Delsarte–Yudin bounds for 16 particles on a circle with the flat-topped repulsion exp(−r³)

N = 16 classical particles lie on the unit circle in ℝ², and r is the chord between two. The energy E sums exp(−r³) over all 120 pairs, and E₀ is its minimum. Particles may coincide.

Bounds are rounded outwards (lower ones down, upper ones up). Gaps and the slack on the trial come from the printed bounds.

Write exp(−r³) as f(t), with t = x·y = 1 − r²/2. For a pair at the angle θ put P_k(t) = cos kθ. By the addition theorem, each structure factor S_k = 1 + (1/8) Σ_pairs P_k(t) is a sum of squares. For h = Σ c_k P_k,
E = 128 c₀ − 8 h(1) + Σ_pairs (f − h) + 8 Σ_(k≥1) c_k S_k,
so E₀ ≥ 128 c₀ − 8 h(1) if h ≤ f and c₁, c₂, … ≥ 0. Numerically f = 0.301 + 0.479 P₁ + 0.230 P₂ + 0.0464 P₃ − 0.0201 P₄ − 0.0212 P₅ − 0.00941 P₆ + … The negative P₄ term rules out h = f.

Linear programs find h, and interval arithmetic proves h ≤ f. The dual optimum (uncertified) gives a particle w partners at each contact point t, and its first negative S_k shows the least degree worth trying next.
degree | t (w) with w ≥ 0.01 | f(t) | lower bound | next S_k ≤ −0.002 (k ≤ 30) | seconds
1 | −0.067 (15) | 0.044 | 5.3 | S₂ = −14 | 0.05
2 | −1 (5.2), 0.425 (9.8), 1 (0.05) | 0.0003, 0.291, 1 | 23.11 | S₃ = −14 | 0.05
3 | −0.874 (5.5), 0.169 (6.9), 1 (2.6) | 0.001, 0.117, 1 | 27.474 | S₆ = −5.4 | 0.04
6 | −1 (1.8), −0.781 (3.9), 0.184 (6.7), 1 (2.6) | 0.0003, 0.001, 0.124, 1 | 27.543 | S₇ = −4.7 | 0.06
8 | −1 (0.24), −0.932 (4), −0.494 (1.6), 0.177 (6.4), 1 (2.7) | 0.0003, 0.001, 0.006, 0.121, 1 | 27.615 | S₁₁ = −1.1 | 0.07
11 | −0.94 (4.2), −0.5 (1.7), 0.174 (6.5), 1 (2.7) | 0.0005, 0.006, 0.12, 1 | 27.615 | – | 0.08

The best of 300 descents puts the particles on 4 sites, to within r = 0.02: 4 sites holding 4. Pairs of sites lie at t = −1 (×2), 0 (×4). Its S_k start 0, 0, 0, 16, 0, 0. Its verified energy gives 27.615 ≤ E₀ ≤ 27.794. Random positions average 36.103, so the correlation energy (the amount that the upper bound saves) is 8.309. Relative to the correlation energy, the gap is 271% at degree 1, 56% at 2, 3.9% at 3, 3.0% at 6, 2.2% at 8 and 2.2% at 11.

A short certificate is exactly
h = 0.27809 + 0.4425 P₁ + 0.216 P₂ + 0.0537 P₃ + 0.0051 P₆ + 0.0037 P₇ + 0.0009 P₈,
with h ≤ f proved on 20 subintervals. It has h(1) = 0.99999 against f(1) = 1, so E₀ ≥ 27.595. Its slack on the trial is 0.199. From unrounded values, S₈ supplies 58.2% of that. The table shares out the rest, assigning the trial's pairs to the nearest local minimum of f − h.
t | P₁, P₂, P₃, P₆, P₇, P₈ | f | h | pairs | share of slack
−1 | −1, 1, −1, 1, −1, 1 | 0.00034 | 0.00019 | 32 | 2.4%
−0.972 | −0.972, 0.89, −0.757, 0.147, 0.089, −0.321 | 0.00040 | 0.00025 | 0 | 0%
−0.479 | −0.479, −0.541, 0.997, 0.99, −0.348, −0.657 | 0.00617 | 0.00598 | 0 | 0%
0.179 | 0.179, −0.936, −0.514, −0.471, −0.952, 0.131 | 0.12196 | 0.12172 | 64 | 39.3%
1 | 1, 1, 1, 1, 1, 1 | 1.00000 | 0.99999 | 24 | 0.1%

The same h gives E₀ ≥ 0.139045N² − 0.499995N for every N.
N | lower | trial's sites × occupancy | upper
14 | 20.252 | 4×3 + 1×2 | 20.516
15 | 23.785 | 5×3 | 23.911
16 | 27.595 | 4×4 | 27.794
17 | 31.684 | 2×4 + 3×3 | 32.117
18 | 36.050 | 3×4 + 2×3 | 36.460

Must particles come close? If all pairs have r ≥ r₀, h ≤ f is only needed there, and degree 30 gives E ≥ 27.626 for r₀ = 0.02, E ≥ 27.678 for r₀ = 0.05 and E ≥ 28.076 for r₀ = 0.1. The last exceeds the upper bound, so every ground state has a pair with r < 0.1.